Bazley's bounds for two electrons on a 3-sphere, with truncated Coulomb repulsion

Two electrons on the surface of a 3-sphere in ℝ⁴ have H = −½(∇₁² + ∇₂²) + V, with V = 1/(1 + r) along the chord r, for unit radius. E is the lowest level of symmetry ³P°, whose states are functions of r times z₁ − z₂.

Bounds are rounded outwards (lower ones down, upper ones up). Gaps come from the printed numbers.

Write the state as f(r) times the free state with orbital momenta 0 and 1. On f, H = 3/2 + K + V, and means ⟨…⟩ have the weight r⁴(4 − r²)^(1/2) on [0, 2]. Here Krᵏ = ¼k(k + 6) rᵏ − k(k + 3) rᵏ⁻², so Kr² = −10 + 4r² and Kr⁴ = −28r² + 10r⁴. ⟨Krᵏ⟩ = 0 and ⟨r⟩ = μ = (512/105)/π ≈ 1.552140 give ⟨r²⟩ = 5/2, ⟨r³⟩ = (8/3)μ, ⟨r⁴⟩ = 7, ⟨r⁵⟩ = (256/33)μ, ⟨r⁶⟩ = 21, ⟨r⁷⟩ = (10240/429)μ, ⟨r⁸⟩ = 66 and ⟨r⁹⟩ = (32768/429)μ.

K has eigenfunctions f₀ = 1, f₁ = 1 − (2/5)r² and f₂ = 1 − r² + (3/14)r⁴, at 0, 4 and 10, and ⟨f₁²⟩ = ⟨1 − (4/5)r² + (4/25)r⁴⟩ = 1 − 2 + 28/25 = 3/25 and ⟨f₂²⟩ = ⟨1 − 2r² + (10/7)r⁴ − (3/7)r⁶ + (9/196)r⁸⟩ = 1 − 5 + 10 − 9 + 297/98 = 3/98. If P projects on the first n, Schwarz's inequality gives Bazley's V ≥ P(PV⁻¹P)⁻¹P. K plus this smaller operator is an n × n matrix with all other levels untouched, so its levels are lower bounds. V⁻¹ = 1 + r needs
⟨f₀|1 + r|f₀⟩ = ⟨1 + r⟩ = 1 + μ
⟨f₀|1 + r|f₁⟩ = ⟨1 + r − (2/5)r² − (2/5)r³⟩ = 1 + μ − 1 − (16/15)μ = −(1/15)μ
⟨f₁|1 + r|f₁⟩ = ⟨1 + r − (4/5)r² − (4/5)r³ + (4/25)r⁴ + (4/25)r⁵⟩ = 3/25 + (89/825)μ
⟨f₀|1 + r|f₂⟩ = ⟨1 + r − r² − r³ + (3/14)r⁴ + (3/14)r⁵⟩ = −(1/231)μ
⟨f₁|1 + r|f₂⟩ = ⟨1 + r − (7/5)r² − (7/5)r³ + (43/70)r⁴ + (43/70)r⁵ − (3/35)r⁶ − (3/35)r⁷⟩ = −(19/1365)μ
⟨f₂|1 + r|f₂⟩ = ⟨1 + r − 2r² − 2r³ + (10/7)r⁴ + (10/7)r⁵ − (3/7)r⁶ − (3/7)r⁷ + (9/196)r⁸ + (9/196)r⁹⟩ = 3/98 + (557/21021)μ.
Normalized, V⁻¹ ≈ [[2.552, −0.2987, −0.03840], [−0.2987, 2.395, −0.3565], [−0.03840, −0.3565, 2.343]], which is inverted before rounding.
n = 1 gives the level 1/(1 + μ) ≈ 0.392 < 4, so E − 3/2 ≥ 0.391.
For n = 2, inverting and adding K gives [[0.398, 0.050], [0.050, 4.424]], with lowest eigenvalue 2.411 − √(2.013² + 0.050²) ≈ 0.397 < 10, so E − 3/2 ≥ 0.397.
For n = 3, inverting and adding K gives [[0.398, 0.052, 0.014], [0.052, 4.434, 0.067], [0.014, 0.067, 10.437]], with lowest eigenvalue 0.397 < 18, so E − 3/2 ≥ 0.397.

Rayleigh–Ritz in the same functions gives upper bounds. Here are the bounds on E − 3/2, with gaps relative to V's shift of this level, about 0.398.
n | lower | upper | gap
1 | 0.3918 | 0.3983 | 1.6%
2 | 0.39702 | 0.39753 | 0.13%
4 | 0.397485 | 0.397506 | 0.0053%
8 | 0.39750515 | 0.39750558 | 0.00011%
16 | 0.3975055626 | 0.3975055677 | 1.3×10⁻⁶%
Altogether 1.8975055626 ≤ E ≤ 1.8975055677.